6 repelling beads joined by 8 springs into a subdivided tetrahedron

Classical beads a to f move in a plane. Each of the springs ab, ac, ae, bc, bf, cd, de, ef has the energy r²/2, and each of the 15 pairs of beads adds 1/r, r being their distance. Springs can cross. Enclose the lowest energy E₀.

Bounds are rounded outwards (lower ones down, upper ones up), the best c down, and energies in other dimensions up. Unless stated otherwise, gaps come from the printed bounds.

For any w > 0, 1/r ≥ m(w) − wr²/2 with m = (3/2)w^(1/3), and equality at w = 1/r³. Giving each pair a weight w leaves Σ m(w) plus a quadratic form in the positions, with the matrix Ω = L − L(w), where L is the springs' graph Laplacian and L(w) that of the weights. So Ω ⪰ 0 proves E₀ ≥ Σ m(w).

Equal weights. The degrees are 3, 3, 3, 2, 3, 2, and det(λ − L) = λ(λ − 2)(λ − 3)(λ − 5)(λ² − 6λ + 7). Its lowest nonzero root, 1.58579, must cover the eigenvalue 6w of L(w), so w = 0.2642 (rounded down) and E₀ ≥ 14.43.

Paths. There are 8, 7 pairs at graph distances D = 1, 2. Try w = c/D³. By Cauchy–Schwarz a pair's r² is at most D times the sum of r² along a shortest path, so it loads each spring there by c/D², shared equally among such paths. The loads, divided by c, are
ae bc bf cd de ef: 1 + 2/4 = 1.5
ab ac: 1 + 1/4 = 1.25
Loads up to 1 keep Ω ⪰ 0, so c ≈ 0.6667. The unrounded c gives m ≈ 1.3104, 0.6552 and E₀ ≥ 15.06. Testing Ω directly allows c = 0.7418, for 15.61.

Free weights. E is convex in the Gram matrix of the beads, so its minimum in 5 dimensions is easy to find, and its unrounded distances give the best w, here rounded down.
pairs | D | r | w | m | r in 2D
ab ac | 1 | 1.053 | 0.857 | 1.4248 | 0.91
ae | 1 | 1.198 | 0.582 | 1.2524 | 1.03
bc | 1 | 1.191 | 0.592 | 1.2595 | 1.34
bf cd | 1 | 1.199 | 0.579 | 1.2502 | 1.28
de ef | 1 | 1.210 | 0.565 | 1.2401 | 1.28
ad af | 2 | 1.615 | 0.237 | 0.9283 | 1.31
bd cf | 2 | 2.006 | 0.123 | 0.7460 | 2.19
be ce | 2 | 1.565 | 0.26 | 0.9574 | 1.78
df | 2 | 2.171 | 0.0977 | 0.6909 | 2.37
Ω has the diagonal 0.23, 0.589, 0.589, 0.398, 0.768, 0.398, and exact elimination finds only the positive pivots 0.230, 0.500, 0.006, 0.004, 0.004. So E₀ ≥ 16.29. Weights of 14 digits (<0.01 s) give 16.30, and with the best of 150 descents in 2D,
16.30 ≤ E₀ ≤ 16.56.

Relative to the upper bound, the gap is 13% with equal weights, 9.1% with paths, 5.7% with the best c and 1.6% with free weights. The relaxed optimum spans 3 dimensions (numerically), with Σx² = 3.06, 1.93, 0.627 along its principal axes. The trial has Σx² = 3.71, 2.29. Of the gap, from unrounded values, 0.2% is the quadratic form Ω, and the tangents lose 99.8%, led by the rows of ad (31.2%), ab (23.3%) and be (13.0%). The best energies found in 1D (19.50) and in 3D (16.31) obey the same bound.